Casimir bounds for spins 1/2 on a doubly bridged pair of triangles

All 6 sites have spin s = 1/2. H = Σ J Sᵢ·Sⱼ over 8 bonds:
J = 4 on 2–5, 3–4
J = 2 on 1–2, 5–6
J = 1 on 1–3, 2–3, 4–5, 4–6
Bound E₀, the lowest of its 64 energies, by splitting H into solvable pieces.

Bounds are rounded outwards (lower ones down, upper ones up). Gaps, the slack and its shares come from the printed numbers.

If H is a sum of pieces, E₀ is at least the sum of their lowest eigenvalues. S(A) sums the spins on the sites A, so S(A)² = Σ s(s+1) + 2Σ Sᵢ·Sⱼ. Two such spins of sizes a and b, coupled to c (written a ⊗ b → c), have S(A)·S(B) = [c(c+1) − a(a+1) − b(b+1)]/2. Images are under (1 6)(2 5)(3 4).

Minimizing each bond, E₀ ≥ −2×2×(1/2)×(1/2 + 1) − 4×(1/2)×(1/2 + 1) − 2×4×(1/2)×(1/2 + 1) = −12. That would need S₂·S(1,3,5) = −3×0.75 = −2.25, below its minimum −1.25.

A star is a site with some of its neighbours. A linear program shares the couplings among stars:
  S₃·S(1,2,4) ≥ −(1/2)×(3/2 + 1) = −1.25; likewise S₄·S(3,5,6)
  2 S₂·S(1,5) ≥ −2×(1/2)×(1 + 1) = −2; likewise S₅·S(2,6)
  2 S₃·S₄ ≥ −2×(1/2)×(1/2 + 1) = −1.5
Pairs in several pieces get their full J: 2×2 = 4 on 2–5; 2 + 2×1 = 4 on 3–4 (and pairs equivalent by symmetry). So E₀ ≥ −2×1.25 − 2×2 − 1.5 = −8. Triangles such as S(1,2,3)² gain nothing. Bicliques such as S(2,4)·S(3,5) gain nothing.

S(A)², S(B)² and S(A)·S(B) commute, so mixed pieces are solvable too, bonded or not:
  S₂·S(1,3,5) + (1/6) S(1,3,5)² is least at 1/2 ⊗ 3/2 → 1: (−5/4) + (1/6)×(15/4) = −5/8 [2 images]
  −(2/3) S₁·S(4,5) + (1/6) S(4,5)² is least at 1/2 ⊗ 1 → 3/2: −(2/3)×(1/2) + (1/6)×2 = 0 [2 images]
  (1/2) S(1,2,5)² ≥ (1/2)×(1/2)×(3/2) = 3/8; likewise S(2,5,6)²
  (1/3) S(1,3,4)² ≥ (1/3)×(1/2)×(3/2) = 1/4; likewise S(3,4,6)²
  −(1/3) S₂·S(3,4) + (1/12) S(3,4)² is least at 1/2 ⊗ 1 → 3/2: −(1/3)×(1/2) + (1/12)×2 = 0 [2 images]
  −(2/3) S₁·S₅ ≥ −(2/3)×(1/2)×(1/2) = −1/6; likewise S₂·S₆
  (7/3) S₃·S₄ ≥ −(7/3)×(1/2)×(1/2 + 1) = −7/4
Pairs in several pieces get their full J: 2×1 = 2 on 1–2; 2/3 + 1/3 = 1 on 1–3; 2/3 − 2/3 = 0 on 1–4; 1 + 1/3 − 2×2/3 = 0 on 1–5; 1 + 1/3 − 1/3 = 1 on 2–3; 1/3 − 1/3 = 0 on 2–4; 4×1 = 4 on 2–5; 7/3 + 2×2/3 + 2×1/6 = 4 on 3–4 (and pairs equivalent by symmetry). Subtract the squares' s(s+1) terms, 7×(3/4) = 21/4. So E₀ ≥ −2×5/8 + 2×3/8 + 2×1/4 − 2×1/6 − 7/4 − 21/4 = −22/3.

Any state's mean energy bounds E₀ from above. A collinear state with 2, 3, 6 down frustrates 2–3, 4–5 and gives −2×1 − 2×0.5 − 2×0.25 + 2×0.25 = −3. In a coupled state Sᵢ acts as gᵢS(A) (projection theorem), with g = 1 at first. Joining A to B adds the energy K times the product S(A)·S(B), where K = Σ J gᵢgⱼ over the bonds between them:
  Align S(1,5) to 1: g = 1/2.
  Align S(2,6) to 1: g = 1/2.
  S₃ with S₄, 1/2 ⊗ 1/2 → 0: product (0 − 0.75 − 0.75)/2 = −0.75, K = 4, energy −3.
  S(1,5) with S(2,6), 1 ⊗ 1 → 0: product (0 − 2 − 2)/2 = −2, K = 2×2×(1/2)×(1/2) + 4×(1/2)×(1/2) = 2, energy −4.
So E₀ ≤ −3 − 4 = −7, with S = 0.

method | certified E₀ | relative gap to −7.08431
8 bonds | ≥ −12.0000 | 69%
+ 18 stars | ≥ −8.0000 | 13%
+ 2 triangles | ≥ −8.0000 | 13%
+ 1 biclique | ≥ −8.0000 | 13%
13 pieces as above | ≥ −7.3334 | 3.5%
SDP, ⟨O†O⟩ ≥ 0 for O linear in the spins (9 moments, <0.1 s) | ≥ −9.3751 | 32%
SDP, O quadratic (36 moments, <0.1 s) | ≥ −7.08432 | <0.001%
collinear | ≤ −3.0000 | 58%
coupled | ≤ −7.0000 | 1.2%
diagonalization (blocks ≤ 9, <0.1 s) | −7.08432 to −7.08431 | 0

Uncertified ⟨Sᵢ·Sⱼ⟩, averaged over images, in the ground state (coupled state in brackets): −0.458 (−0.500) on 1–2, −0.083 (0.000) on 1–3, −0.013 (0.000) on 2–3, −0.531 (−0.500) on 2–5, −0.734 (−0.750) on 3–4. The last split's slack, −7.08431 + 7.3334 = 0.24909, divides among its pieces by how far their means in that state (from unrounded correlations) exceed their minima:
piece | mean | minimum | share with images
S₂·S(1,3,5) + (1/6) S(1,3,5)² | −0.5707 | −0.625 | 44%
−(2/3) S₁·S(4,5) + (1/6) S(4,5)² | 0.038 | 0 | 31%
(7/3) S₃·S₄ | −1.712 | −1.75 | 15%
−(2/3) S₁·S₅ | −0.1612 | −1/6 | 4%
−(1/3) S₂·S(3,4) + (1/12) S(3,4)² | 0.0035 | 0 | 3%
0.5 S(1,2,5)² | 0.3776 | 0.375 | 2%
(1/3) S(1,3,4)² | 0.2517 | 0.25 | 1%

Diagonalization finds S = 0 for the ground state. It puts other total spins, led by 1, above −6.3518, so at least 0.73251 higher.